The magnetization curve of the spin-(1, ½, ½) Heisenberg three-leg ladder

Each cell n ∈ ℤ has spins aₙ, bₙ and cₙ of lengths 1, ½ and ½ (ħ = 1), and

H = H₀ − h Sᶻ_total, with H₀ = Σₙ [−aₙ·aₙ₊₁ − bₙ·bₙ₊₁ − cₙ·cₙ₊₁ + 0.25 (aₙ·bₙ + bₙ·cₙ)].

Bound M, the ground state's Sᶻ per cell, for h ≥ 0.

Bounds on energies, M and h are rounded outwards (lower ones down, upper ones up). Widths come from the printed bounds.

Let e(h) be the ground-state energy per cell. At h = 0.3, the translates of

K = −a₁·a₂ − b₁·b₂ − c₁·c₂ + 0.125 a₁·b₁ + 0.125 a₂·b₂ + 0.125 b₁·c₁ + 0.125 b₂·c₂ − 0.15 aᶻ₁ − 0.15 aᶻ₂ − 0.15 bᶻ₁ − 0.15 bᶻ₂ − 0.15 cᶻ₁ − 0.15 cᶻ₂

add up to H. The lowest sectors of K begin at −1.906 for total Sᶻ = 1 (30 states), −2.056 for 2 (17), −2.0125 for 3 (6) and −1.9125 for 4 (1). So e(0.3) ≥ −2.056.

Below, L ≤ e comes in the same way from clusters of up to ten spins, with optimized weights. These are separate certificates, which are not printed, and L(0.3) = −2.032 improves on the bound from K. A matrix-product state with ⟨H₀⟩ ≤ ε and magnetization m (both rounded safely) gives e ≤ U = ε − hm, rounded up. Reversing all spins shows that M ≥ 0 for h > 0. A ground state at h is a trial state at h′, so (h′ − h)M ≤ U(h) − L(h′), and the best h′ on each side gives the last column. A cluster certificate proves M = 2 for h > 0.501.

h | ε | m | U | L | proved M
0 | −1.7212 | 1 | −1.7212 | −1.738 | within ±1.04
0.05 | −1.7212 | 1 | −1.7712 | −1.786 | 0.66 to 1.05
0.1 | −1.7212 | 1 | −1.8212 | −1.836 | 0.83 to 1.06
0.15 | −1.7212 | 1 | −1.8712 | −1.884 | 0.88 to 1.08
0.2 | −1.7212 | 1 | −1.9212 | −1.933 | 0.91 to 1.11
0.25 | −1.7212 | 1 | −1.9712 | −1.982 | 0.93 to 1.17
0.3 | −1.7212 | 1 | −2.0212 | −2.032 | 0.94 to 1.30
0.35 | −1.6517 | 1.2119 | −2.0758 | −2.088 | 0.96 to 1.51
0.4 | −1.5637 | 1.4465 | −2.1423 | −2.1511 | 1.10 to 1.68
0.45 | −1.4576 | 1.6959 | −2.2207 | −2.2259 | 1.39 to 1.84
0.5 | −1.31249 | 2 | −2.31249 | −2.31251 | 1.73 to 2
0.55 | −1.3125 | 2 | −2.4125 | −2.4125 | 2

The trial states stay at m ≈ 1 (1/2 of saturation) from h = 0 to 0.3, but with U − L up to 0.0168 there, M is held only loosely. The trial state at h = 0 has, averaged over n, ⟨aᶻₙ⟩ = 0.967, ⟨bᶻₙ⟩ = −0.446, ⟨cᶻₙ⟩ = 0.479, ⟨aₙ·aₙ₊₁⟩ = 0.993, ⟨bₙ·bₙ₊₁⟩ = 0.243, ⟨cₙ·cₙ₊₁⟩ = 0.247, ⟨aₙ·bₙ⟩ = −0.622 and ⟨bₙ·cₙ⟩ = −0.331.

At h = 0.15, the rows 0 and 0.3 give (−1.738 + 1.8712)/0.15 ≤ M ≤ (−1.8712 + 2.032)/0.15. That interval depends on the cluster (a run of sites in the order a₁, b₁, c₁, a₂, …) as follows.

best of up to three clusters of each length, by the sum of both L | L(0) | L(0.3) | M(0.15) | width, as a part of saturation | time
a₁…c₂ | −1.756 | −2.056 | 0.76 to 1.24 | 24% | 0.1 s
a₁…a₃ | −1.746 | −2.052 | 0.83 to 1.21 | 19% | 0.3 s
a₁…b₃ | −1.746 | −2.039 | 0.83 to 1.12 | 15% | 1 s
a₁…c₃ | −1.74 | −2.039 | 0.87 to 1.12 | 13% | 3 s
first table (up to 10 spins) | −1.738 | −2.032 | 0.88 to 1.08 | 10% | 3 s

The rounded table can't prove an exactly flat plateau, but it limits how wide one can be. A state of magnetization M has ⟨H₀⟩ ≥ L + hM for every row of the first table. To be a ground state it must lie at or below every trial energy, which is possible only between the fields listed here for chosen values of M.

M | ⟨H₀⟩ ≥ | lowest h | highest h
0 | −1.738 | 0 | (−1.7212 + 1.738)/1 ≤ 0.02
1 | −1.732 | 0 | (−1.5637 + 1.732)/(1.4465 − 1) ≤ 0.38